BC₂¹⁶⁺ as an isosceles triangle with an apex of 75°: a two-sided bound from Temple's inequality, with the next level bounded by Sturmians

An electron moves around these fixed nuclei, with positions (x, y, z) in bohr:
  1: charge 5 at (−0.123, 0, 0)
  2: charge 6 at (0.036, 0.122, 0)
  3: charge 6 at (0.036, −0.122, 0)
E is the ground-state energy. In atomic units, without the constant repulsion between the nuclei, H = −∇²/2 + V, where V is the sum over the nuclei of −(charge)/(distance from the nucleus). Write Δ for ∇².
A variational calculation with many Gaussians gives E ≈ −73.36 (computed). It guides the search, but the proof does not rely on it. The task is to bound E from both sides, without a basis set. Proved bounds are rounded outwards at each step, and the window comes from the printed bounds.

Let E₁ be the next level among states that are even in y and z, as the lowest one is. On these states (H − E)(H − E₁) ≥ 0, as no level lies between. For a trial state with mean ⟨H⟩ < E₁ and variance σ² = ⟨H²⟩ − ⟨H⟩², that gives
  ⟨H⟩ − σ²/(E₁ − ⟨H⟩) ≤ E ≤ ⟨H⟩ (Temple's inequality).
E₁ may be replaced by a proved lower bound that is still above ⟨H⟩, but not by a variational estimate, which is too high. So first bound E₁ from below.

Let T = (k² − ∇²)/2. By the Birman–Schwinger principle, H has as many levels below −k²/2 as −kT⁻¹V has eigenvalues above k. For one nucleus of charge Z, that operator's eigenvalues are Z/n, and its eigenfunctions are the Sturmians of shell n, which are hydrogen-like orbitals that all have the exponent k. Keep the shells n ≤ N on each nucleus, and raise its other eigenvalues to Z/(N + 1). In the inner product ⟨f|T|g⟩, that gives
  −kT⁻¹V ≤ C + F,
where the number C is the sum of Z/(N + 1) over the nuclei, and F is the sum of Z(1/n − 1/(N + 1)) times the projection on each shell that is kept. F has finite rank, so its eigenvalues are those of a small matrix of the Sturmians' overlaps. These are polynomials times exponentials, such as (1 + kR) exp(−kR) for two 1s Sturmians a distance R apart. If C plus F's second largest eigenvalue on these states is at most k, then E₁ ≥ −k²/2. Each step tries one more shell on each group of nuclei, up to N = 3, and keeps the best if it gains enough. Here are the smallest such k, rounded up, as shells are added, where N is listed for the groups of nuclei {1} and {2, 3}:
  N | size of the matrix | C | k | F's two largest eigenvalues | −k²/2, rounded down
  1, 1 | 2 | 8.500 | 9.98 | 4.923, 1.480 | −50
  2, 1 | 4 | 7.667 | 9.84 | 5.697, 2.169 | −49
  1, 2 | 5 | 6.500 | 8.86 | 7.051, 2.357 | −40 (kept)
  2, 2 | 7 | 5.667 | 8.62 | 7.924, 2.950 | −38 (kept)
  1, 3 | 11 | 5.500 | 8.71 | 8.062, 3.207 | −38
One more step, not shown, raises the bound by less than 5% of its distance from the computed E, so it is not kept. At k = 8.62, the condition was verified in interval arithmetic, which proves E₁ ≥ −38.

Terms that are alike share a coefficient, and are written as sums:
  Σ is over all the nuclei
  Σ_A is over nucleus 1
  Σ_B is over nuclei 2 and 3
  Σ_K is over the pairs (1, 2) and (1, 3), 0.20 apart
  Σ_L is over the pair (2, 3), 0.24 apart
  Σ_T is over the triple (1, 2, 3)
Inside a sum, a, b and d are the electron's distances from the first, second and third nucleus. So |∇a| = 1 and Δa = 2/a, and c = ∇a·∇b is the cosine of the angle between the directions to the two nuclei. Also r² = x² + y² + z².

Now take ψ = P, with P a combination of Slater-like functions, so that Hψ = VP − ΔP/2. The variance is the mean square of Hψ/ψ − ⟨H⟩, the deviation of the local energy. The tables of regions show where that is large, but do not steer the search. Each round scans a fixed list of functions, with exponents and constants sized from the variational calculation, skipping any that are nearly combinations of those in use. Of the candidates that do not raise ⟨H⟩ too far, it keeps the one that gives the least σ². The others shown are sampled afterwards, favouring a low σ² or ⟨H⟩ but leaving out near-ties with the one kept. These rounds are only computed, and the last state is then treated rigorously.

Using the computed E, draw an exponent at random near 0.9√(−2E), and round it. Start with equal orbitals on all the nuclei, P = Σ(exp(−11a)).
Then ⟨H⟩ ≈ −71 and σ² ≈ 1100. Temple's correction is about 1100/33 ≈ 33.

Round 1. The variance comes from these regions:
  region | probability | share of σ² | mean deviation there
  within 0.05 of nucleus 1 | 3% | 36% | 70
  within 0.05 of nucleus 2 or 3 | 5% | 46% | 60
  in between | 89% | 18% | −6
  over 0.3 from every nucleus | 3% | under 0.5% | −1.1
Some of the candidates have these Laplacians:
  f = Σ_K(exp(−5.5a − 5.5b)), Δf = Σ_K((−11/a − 11/b + 60.5(1 + c)) exp(−5.5a − 5.5b)).
  f = x exp(−11√(0.1 + r²))/(0.1 + r²), Δf = (−55x/((0.1 + r²)√(0.1 + r²)) − 10x/(0.1 + r²)² + 121r²x/(0.1 + r²)² + 55r²x/((0.1 + r²)²√(0.1 + r²)) + 8r²x/(0.1 + r²)³) exp(−11√(0.1 + r²)).
  f = Σ_A(a exp(−20a)), Δf = Σ_A((2/a − 80 + 400a) exp(−20a)).
  f = y² exp(−11√(0.03 + r²))/(0.03 + r²), Δf = (2/(0.03 + r²) − 77y²/((0.03 + r²)√(0.03 + r²)) − 14y²/(0.03 + r²)² + 121r²y²/(0.03 + r²)² + 55r²y²/((0.03 + r²)²√(0.03 + r²)) + 8r²y²/(0.03 + r²)³) exp(−11√(0.03 + r²)).
With the coefficients that minimize σ² for each of the 89 candidates, the results include:
  function | its coefficient | ⟨H⟩ | σ²
  Σ_T(exp(−3.7a − 3.7b − 3.7d)) | 8.7 | −73.22 | 24.1
  Σ_K(exp(−5.5a − 5.5b)) | 6.6 | −72.34 | 119
  x exp(−11√(0.1 + r²))/(0.1 + r²) | −4.5 | −69.94 | 1040
  Σ_A(a exp(−20a)) | 7.1 | −71.42 | 678
  y² exp(−11√(0.03 + r²))/(0.03 + r²) | 5.3 | −69.75 | 901
Keep Σ_T(exp(−3.7a − 3.7b − 3.7d)). Rounded, P = Σ(exp(−11a)) + 9 Σ_T(exp(−3.7a − 3.7b − 3.7d)).
Then ⟨H⟩ ≈ −73.21 and σ² ≈ 24. Temple's correction is about 24/35 ≈ 0.69.

Round 2. The variance comes from these regions:
  region | probability | share of σ² | mean deviation there
  within 0.05 of nucleus 1 | 2% | 39% | 14
  within 0.05 of nucleus 2 or 3 | 4% | 7% | −6
  in between | 91% | 54% | −0.2
  over 0.3 from every nucleus | 3% | under 0.5% | 1.3
Some of the candidates have these Laplacians:
  f = Σ_L(b exp(−11a) + a exp(−11b)), Δf = Σ_L((2/b − 22b/a + 121b − 22c) exp(−11a) + (2/a − 22a/b + 121a − 22c) exp(−11b)).
  f = Σ_K((b − a) exp(−11b)), Δf = Σ_K((−2/a + 2/b − 44 + 22a/b − 121a + 121b + 22c) exp(−11b)).
  f = Σ_K(exp(−11a − 5.5b)), Δf = Σ_K((−22/a − 11/b + 151.25 + 121c) exp(−11a − 5.5b)).
  f = exp(−11√(0.03 + r²)), Δf = (121r²/(0.03 + r²) + 11r²/((0.03 + r²)√(0.03 + r²)) − 33/√(0.03 + r²)) exp(−11√(0.03 + r²)).
With the coefficients that minimize σ² for each of the 88 candidates, the results include:
  function | its coefficient | ⟨H⟩ | σ²
  y² exp(−11√(0.03 + r²))/(0.03 + r²) | 3.1 | −73.282 | 17.1
  Σ_L(b exp(−11a) + a exp(−11b)) | 2.3 | −73.308 | 9.43
  Σ_K((b − a) exp(−11b)) | −1.7 | −73.274 | 16.0
  Σ_K(exp(−11a − 5.5b)) | −0.63 | −73.327 | 6.08
  exp(−11√(0.03 + r²)) | 3.3 | −73.286 | 17.2
Keep Σ_K(exp(−11a − 5.5b)). Rounded, P = Σ(exp(−11a)) + 7.5 Σ_T(exp(−3.7a − 3.7b − 3.7d)) − 0.6 Σ_K(exp(−11a − 5.5b)).
Then ⟨H⟩ ≈ −73.33 and σ² ≈ 6.1. Temple's correction is about 6.1/35 ≈ 0.17.

Round 3. The variance comes from these regions:
  region | probability | share of σ² | mean deviation there
  within 0.05 of nucleus 1 | 2% | 2% | 0.3
  within 0.05 of nucleus 2 or 3 | 4% | 19% | 1
  in between | 91% | 77% | −0.1
  over 0.3 from every nucleus | 3% | 2% | 2.1
Some of the candidates have these Laplacians:
  f = Σ_K(ab exp(−5.5a − 5.5b)), Δf = Σ_K((2a/b + 2b/a − 11a(2 + c) − 11b(2 + c) + 2c + 60.5ab(1 + c)) exp(−5.5a − 5.5b)).
  f = Σ_B(a exp(−20a)), Δf = Σ_B((2/a − 80 + 400a) exp(−20a)).
  f = Σ_L(ab exp(−10a − 10b)), Δf = Σ_L((2a/b + 2b/a − 20a(2 + c) − 20b(2 + c) + 2c + 200ab(1 + c)) exp(−10a − 10b)).
  f = Σ_K(exp(−10a − 10b)), Δf = Σ_K((−20/a − 20/b + 200 + 200c) exp(−10a − 10b)).
With the coefficients that minimize σ² for each of the 87 candidates, the results include:
  function | its coefficient | ⟨H⟩ | σ²
  Σ_K(ab exp(−5.5a − 5.5b)) | 0.93 | −73.324 | 5.97
  y² exp(−11√(0.03 + r²))/(0.03 + r²) | 1.8 | −73.339 | 2.88
  Σ_B(a exp(−20a)) | 1.3 | −73.339 | 3.61
  Σ_L(ab exp(−10a − 10b)) | 51 | −73.341 | 3.61
  Σ_K(exp(−10a − 10b)) | −0.39 | −73.328 | 5.44
Keep y² exp(−11√(0.03 + r²))/(0.03 + r²). Rounded, P = Σ(exp(−11a)) + 7.6 Σ_T(exp(−3.7a − 3.7b − 3.7d)) − 0.6 Σ_K(exp(−11a − 5.5b)) + 2y² exp(−11√(0.03 + r²))/(0.03 + r²).
Then ⟨H⟩ ≈ −73.337 and σ² ≈ 2.9. Temple's correction is about 2.9/35 ≈ 0.083.

Round 4. The variance comes from these regions:
  region | probability | share of σ² | mean deviation there
  within 0.05 of nucleus 1 | 2% | 5% | −1.7
  within 0.05 of nucleus 2 or 3 | 4% | 8% | 0.2
  in between | 91% | 80% | within ±0.05
  over 0.3 from every nucleus | 3% | 7% | 2.2
Some of the candidates have these Laplacians:
  f = exp(−20√(0.1 + r²)), Δf = (400r²/(0.1 + r²) + 20r²/((0.1 + r²)√(0.1 + r²)) − 60/√(0.1 + r²)) exp(−20√(0.1 + r²)).
  f = x² exp(−11√(0.03 + r²))/(0.03 + r²), Δf = (2/(0.03 + r²) − 77x²/((0.03 + r²)√(0.03 + r²)) − 14x²/(0.03 + r²)² + 121r²x²/(0.03 + r²)² + 55r²x²/((0.03 + r²)²√(0.03 + r²)) + 8r²x²/(0.03 + r²)³) exp(−11√(0.03 + r²)).
  f = Σ_L(exp(−15a − 15b)), Δf = Σ_L((−30/a − 30/b + 450 + 450c) exp(−15a − 15b)).
  f = Σ_K(ab exp(−15a − 15b)), Δf = Σ_K((2a/b + 2b/a − 30a(2 + c) − 30b(2 + c) + 2c + 450ab(1 + c)) exp(−15a − 15b)).
With the coefficients that minimize σ² for each of the 86 candidates, the results include:
  function | its coefficient | ⟨H⟩ | σ²
  exp(−20√(0.1 + r²)) | 110 | −73.348 | 1.95
  x² exp(−11√(0.03 + r²))/(0.03 + r²) | 0.90 | −73.339 | 1.99
  Σ_L(exp(−15a − 15b)) | −1.7 | −73.342 | 1.80
  Σ_K(ab exp(−15a − 15b)) | 21 | −73.338 | 2.76
  Σ_K((b − a) exp(−11b)) | 0.17 | −73.338 | 2.82
Keep Σ_L(exp(−15a − 15b)). Rounded, P = Σ(exp(−11a)) + 7.3 Σ_T(exp(−3.7a − 3.7b − 3.7d)) − 0.6 Σ_K(exp(−11a − 5.5b)) + 1.3y² exp(−11√(0.03 + r²))/(0.03 + r²) − 1.7 Σ_L(exp(−15a − 15b)).
Then ⟨H⟩ ≈ −73.341 and σ² ≈ 1.8. Temple's correction is about 1.8/35 ≈ 0.051.

Round 5. The variance comes from these regions:
  region | probability | share of σ² | mean deviation there
  within 0.05 of nucleus 1 | 2% | 10% | −0.1
  within 0.05 of nucleus 2 or 3 | 4% | 8% | −1.0
  in between | 91% | 72% | within ±0.05
  over 0.3 from every nucleus | 3% | 10% | 2.2
Some of the candidates have these Laplacians:
  f = Σ_L(exp(−5.5a − 5.5b)/(a + b)), Δf = Σ_L((−11/(a(a + b)) − 11/(b(a + b)) + 60.5(1 + c)/(a + b) − 2/(a(a + b)²) − 2/(b(a + b)²) + 22(1 + c)/(a + b)² + 4(1 + c)/(a + b)³) exp(−5.5a − 5.5b)).
  f = Σ_L(b² exp(−11a) + a² exp(−11b)), Δf = Σ_L((6 − 22b²/a + 121b² − 44bc) exp(−11a) + (6 − 22a²/b + 121a² − 44ac) exp(−11b)).
  f = Σ_L(exp(−10a − 10b)), Δf = Σ_L((−20/a − 20/b + 200 + 200c) exp(−10a − 10b)).
  f = Σ_K((a² − b²) exp(−20a)), Δf = Σ_K((−120a + 40b²/a + 400a² − 400b² + 80bc) exp(−20a)).
With the coefficients that minimize σ² for each of the 85 candidates, the results include:
  function | its coefficient | ⟨H⟩ | σ²
  Σ_L(exp(−5.5a − 5.5b)/(a + b)) | 0.17 | −73.349 | 1.46
  x² exp(−11√(0.03 + r²))/(0.03 + r²) | 0.60 | −73.340 | 1.43
  Σ_L(b² exp(−11a) + a² exp(−11b)) | −0.85 | −73.347 | 1.40
  Σ_K(exp(−10a − 10b)) | no gain (meaning under about 1%)
  Σ_L(exp(−10a − 10b)) | 0.89 | −73.345 | 1.66
  x exp(−11√(0.1 + r²))/(0.1 + r²) | 0.72 | −73.346 | 1.57
  Σ_K((a² − b²) exp(−20a)) | 0.23 | −73.341 | 1.75
Keep Σ_L(b² exp(−11a) + a² exp(−11b)). Rounded, P = Σ(exp(−11a)) + 6.8 Σ_T(exp(−3.7a − 3.7b − 3.7d)) − 0.66 Σ_K(exp(−11a − 5.5b)) + 1.4y² exp(−11√(0.03 + r²))/(0.03 + r²) − 2 Σ_L(exp(−15a − 15b)) − 0.8 Σ_L(b² exp(−11a) + a² exp(−11b)).
Then ⟨H⟩ ≈ −73.347 and σ² ≈ 1.4. Temple's correction is about 1.4/35 ≈ 0.040.
One more round still finds a gain, but only five rounds were planned, so stop here.

For the last state kept, integration with interval arithmetic on boxes, with separate bounds at the nuclei and far away, gives −73.3482 ≤ ⟨H⟩ ≤ −73.3456 and σ² ≤ 1.41. Temple's correction is at most 1.41/35.3 ≤ 0.0400, which proves −73.3882 ≤ E ≤ −73.3456, a window of 0.043.